Sum-rule bounds on the π polarizability of silabenzene

Silabenzene, C₅H₆Si, is the planar ring SiH–CH–CH–CH–CH–CH, numbered 1 to 6 in that order. The ring atoms lie on a circle in the yz plane, with z pointing from its centre to Si1 and numbers increasing from +z towards +y, and outside bonds are radial. Its bonds, and their symmetric copies, are Si1–C2 = 1.77, C2–C3 = 1.40, C3–C4 = 1.40, Si–H = 1.48 and C–H = 1.09 Å. Ĥ is the Coulomb Hamiltonian of 6 π electrons (44 more are frozen) in 6 orbitals: π₁² π₂² π₃² of Hartree–Fock (RHF) in cc-pVDZ, and the 3 virtual π combinations closest to the STO-3G space. Its rounded integrals define a finite-basis problem, not the continuum one. Energies are in Eh, with totals counted from E(RHF) = −481.729 Eh. The Fock levels are π₁ −0.470 (25% on C4), π₂ −0.344 (28% each on C2 and C6), π₃ −0.280 (33% on Si1), π₄ 0.207 (52% on Si1), π₅ 0.238 (28% each on C3 and C5) and π₆ 0.434 (25% on C4). Percentages are uncertified weights of orbitals on atoms and, below, of vectors in excitations i → a of the RHF determinant (only the largest are listed).

ψ is the lowest of 95 ¹A₁ states (in C₂v). An excited state n, at ω above it, has strength s = |⟨n|Z|ψ⟩|², where Z sums the electrons' coordinates. Bound α_zz = 2Σs/ω, and likewise α_yy, in atomic units, from the sums m_k = Σsωᵏ, which are expectation values in ψ, and a sharp floor under ω. Bounds are rounded outwards. Widths are taken from the printed bounds; other table entries, intermediate steps and diagnostics use unrounded values.

Z takes ψ into 94 excited ¹A₁ states, as 53% π₃ → π₄ and 38% π₂ → π₅. The lowest (82% π₃ → π₄) has ω ≥ Δ = 0.321. Both ψ and Δ come from an untimed diagonalization, and are then verified. The sums are m₀ = 5.41639, m₁ = 2.12766, m₂ = 0.871675 and m₃ = 0.381090. Putting every ω at Δ gives Unsöld's α_zz ≤ 2m₀/Δ = 10.833/0.321 ≈ 33.8. The mean is a₁ = m₁/m₀ = 0.39282, so by convexity α_zz ≥ 10.833/0.39282 ≈ 27.5. With the variance b₁² = m₂/m₀ − a₁² ≈ 0.00663, the worst case is a 2×2 matrix with elements a₁, b₁ and a* that has one level at Δ. That needs a* = 0.321 + 0.00663/(0.39282 − 0.321) ≈ 0.4133, so α_zz ≤ 10.833/(0.39282 − 0.00663/0.4133) ≈ 28.8. From m₃ the true element is a₂ ≈ 0.6849, and 10.833/(0.39282 − 0.00663/0.6849) ≈ 28.27 is a lower bound again. In general the sums through m_2k fix k Lanczos steps, and α_zz = 2m₀/(a₁ − b₁²/(a₂ − b₂²/…)). As the derivatives of 1/ω alternate in sign, this is too low when cut off after a_k (Gauss), and too high when closed by the a* that puts a pole at Δ (Radau):
k | a_k | b_k | a* | α_zz ≥ | ≤ | width/middle
1 | 0.3928 | 0.08140 | 0.4133 | 27.5 | 28.8 | 4.6%
2 | 0.6849 | 0.2791 | 0.6078 | 28.27 | 28.44 | 0.60%
3 | 0.7904 | 0.3430 | 0.9652 | 28.393 | 28.421 | 0.099%
4 | 1.133 | 0.2856 | 0.8065 | 28.4159 | 28.4186 | 0.0095%

The 4 steps take 0.3 ms. At k = 2, Gauss puts the rounded strengths 5.074 at 0.372 and 0.343 at 0.706, and Radau 2.153 at 0.321, 3.193 at 0.429 and 0.070 at 0.935. The uncertified spectrum's main lines are 1.88 at 0.321 (82% π₃ → π₄), 3.00 at 0.411 (82% π₂ → π₅) and 0.356 at 0.493 (36% π₁ → π₄). Radau's pole at Δ gives 47% of its bound, and the real level 41% of α_zz. The upper side has 13% of the unrounded slack. The oscillator strengths sum to 2m₁ = 4.26, against 6 active electrons.

Y takes ψ into 80 excited ¹B₂ states, as 54% π₃ → π₅ and 37% π₂ → π₄. The lowest (46% π₃ → π₅) has ω ≥ Δ = 0.229. Here m₀ = 4.829, so α_yy ≤ 9.658/0.229 ≈ 42.2, and then:
k | a_k | b_k | a* | α_yy ≥ | ≤ | width/middle
1 | 0.4034 | 0.06300 | 0.2518 | 23.93 | 24.92 | 4.1%
2 | 0.7556 | 0.3076 | 0.4168 | 24.25 | 24.40 | 0.62%
3 | 0.6596 | 0.4042 | 0.9019 | 24.329 | 24.368 | 0.16%

By each table's last row, the difference α_zz − α_yy lies in [4.0479, 4.0896], and its sign is settled at k = 1. At a frequency ν < 0.321, 2/ω becomes 1/(ω − ν) + 1/(ω + ν). At k = 4, the ν² coefficient of α_zz lies in [209.14, 209.53], and α_zz(ν) in:
ν | k = 1 | k = 2 | k = 4
0.096 | [29.3, 31.1] | [30.24, 30.55] | [30.4953, 30.5030]
0.19 | [35.9, 40.8] | [38.0, 39.4] | [39.058, 39.133]
0.29 | [60.6, 118.5] | [70.9, 100.5] | [90.3, 97.1]